The order of the levels of a Cornell potential with a softened coupling for charmonium

In the continuum in three dimensions, H = −0.625∇² + V(r), in GeV and GeV⁻¹, for two quarks of mass 1.6, with V(r) = −0.6(1 − e^(−4r))/r + 0.16r. A level's label starts with its number of radial nodes plus one. In what order do the lowest levels come, and how short a proof does each step have?

Bounds are rounded outwards (lower ones down, upper ones up), and each staircase's heights away from the curve that it bounds, sometimes with an extra margin. Gaps between levels come from the printed numbers.

At a fixed energy ε, the reduced radial function obeys w″ = Qw, with Q = ℓ(ℓ + 1)/r² + 1.6(V − ε). By Sturm's theorem its zeros count the sector's levels below ε, and raising Q can only remove zeros. So a staircase above Q can prove that one level is below ε, and a staircase below Q that the next is above. The table lists consecutive levels from a validated integration, with the running number of states, not counting spin. It then gives the uncertified kinetic energy, the gap to the next level, between the middles of their intervals and relative to the lower one's kinetic energy, a separating ε, and the fewest steps found for the two staircases, with at most 60 each and round radii.

level | E between | states | ⟨T⟩ | gap | ε | steps
1s | 0.2327 and 0.2328 | 1 | 0.336 | 121% | 0.52 | 4 + 3
1p | 0.6386 and 0.6387 | 4 | 0.361 | 46% | 0.72 | 11 + 13
2s | 0.8058 and 0.8059 | 5 | 0.417 | 27% | 0.88 | 15 + 11
1d | 0.9169 and 0.9170 | 10 | 0.412 | 37% | 0.99 | 10 + 10
2p | 1.0683 and 1.0684 | 13 | 0.468 | 17% | 1.12 | 22 + 13
1f | 1.1481 and 1.1482 | 20 | 0.468 | 14% | 1.17 | 25 + 28
3s | 1.2148 and 1.2149 | 21 | 0.519 | 14% | 1.25 | 36 + 20
2d | 1.2891 and 1.2892 | 26 | 0.518 | 12% | 1.33 | 26 + 15
1g | 1.3537 and 1.3538 | 35 | 0.524 | – | – | –

Two of these pairs of staircases are written out below. On a step of height ±k², let a be k times its length. Then y = w′/w becomes k(y + k tanh a)/(k + y tanh a) for +k², and k(y − k tan a)/(k + y tan a) for −k². w starts at zero, and the last step adds a zero if it's entered with y < −k. A wall is an infinitely high step, which starts w at zero or ends the count. Each row gives the radius where a step ends, its height (proved in interval arithmetic), a, the new y and the zeros so far. The proof itself uses unrounded a and y.

For 1p < 0.72, Q = 2/r² − 0.96/r − 1.152 + 0.256r + 0.96e^(−4r)/r, and a staircase above Q must give at least one zero:
r | height | a | y | zeros
0.42 | wall | – | ∞ | 0
0.79 | 8.434 | 1.075 | 3.671 | 0
1.15 | 1.092 | 0.3762 | 1.788 | 0
1.55 | −0.171 | 0.1654 | 0.9985 | 0
2.7 | −0.54 | 0.8451 | 0.06726 | 0
3.3 | −0.414 | 0.3861 | −0.1863 | 0
3.9 | −0.268 | 0.3106 | −0.3986 | 0
4.6 | −0.088 | 0.2077 | −0.6431 | 0
5.6 | 0.174 | 0.4171 | −1.222 | 0
8.5 | 0.939 | 2.810 | 1.032 | 1
∞ | wall | – | – | 1

For 2s > 0.72, Q = 0.064(−15/r − 18 + 4r + 15e^(−4r)/r), and a staircase below Q must give at most one zero:
r | height | a | y | zeros
0.31 | −5 | 0.6932 | 2.692 | 0
0.57 | −3.28 | 0.4709 | 1.008 | 0
0.85 | −2.52 | 0.4445 | 0.1931 | 0
1.2 | −2.03 | 0.4987 | −0.5428 | 0
2.45 | −1.64 | 1.601 | 2.786 | 1
3.1 | −0.92 | 0.6235 | 0.6786 | 1
3.6 | −0.67 | 0.4093 | 0.2380 | 1
4 | −0.5 | 0.2828 | 0.02960 | 1
4.5 | −0.37 | 0.3041 | −0.1589 | 1
5.1 | −0.22 | 0.2814 | −0.3265 | 1
5.8 | −0.04 | 0.1400 | −0.4606 | 1
7 | 0.16 | 0.4800 | −0.5803 | 1
∞ | 0.5 | – | k ≈ 0.7071 | 1

For 2s < 0.88, Q = 0.064(−15/r − 22 + 4r + 15e^(−4r)/r), and a staircase above Q must give at least two zeros:
r | height | a | y | zeros
0.59 | −2.73 | 0.9748 | 1.121 | 0
0.91 | −2.2 | 0.4746 | 0.2582 | 0
1.2 | −1.89 | 0.3987 | −0.2973 | 0
1.5 | −1.66 | 0.3865 | −0.9069 | 0
1.95 | −1.4 | 0.5324 | −2.925 | 0
3.3 | −0.85 | 1.245 | 0.6743 | 1
3.7 | −0.72 | 0.3394 | 0.2926 | 1
4.2 | −0.56 | 0.3742 | −0.001058 | 1
4.6 | −0.43 | 0.2623 | −0.1772 | 1
5.1 | −0.29 | 0.2693 | −0.3583 | 1
5.6 | −0.14 | 0.1871 | −0.5242 | 1
6.2 | 0.03 | 0.1039 | −0.7373 | 1
7 | 0.25 | 0.4000 | −1.245 | 1
9.9 | 1.03 | 2.943 | 1.072 | 2
∞ | wall | – | – | 2

For 1d > 0.88, Q = 6/r² − 0.96/r − 1.408 + 0.256r + 0.96e^(−4r)/r, and a staircase below Q must give no zeros:
r | height | a | y | zeros
1.15 | 2.596 | 1.853 | 1.692 | 0
1.6 | 0.746 | 0.3887 | 1.166 | 0
2 | 0.124 | 0.1409 | 0.8306 | 0
2.4 | −0.152 | 0.1559 | 0.5763 | 0
4.1 | −0.304 | 0.9373 | −0.07200 | 0
4.6 | −0.236 | 0.2429 | −0.1997 | 0
5.1 | −0.156 | 0.1975 | −0.3101 | 0
5.6 | −0.06 | 0.1225 | −0.4031 | 0
6.2 | 0.045 | 0.1273 | −0.4954 | 0
7.2 | 0.18 | 0.4243 | −0.6114 | 0
∞ | 0.417 | – | k ≈ 0.6458 | 0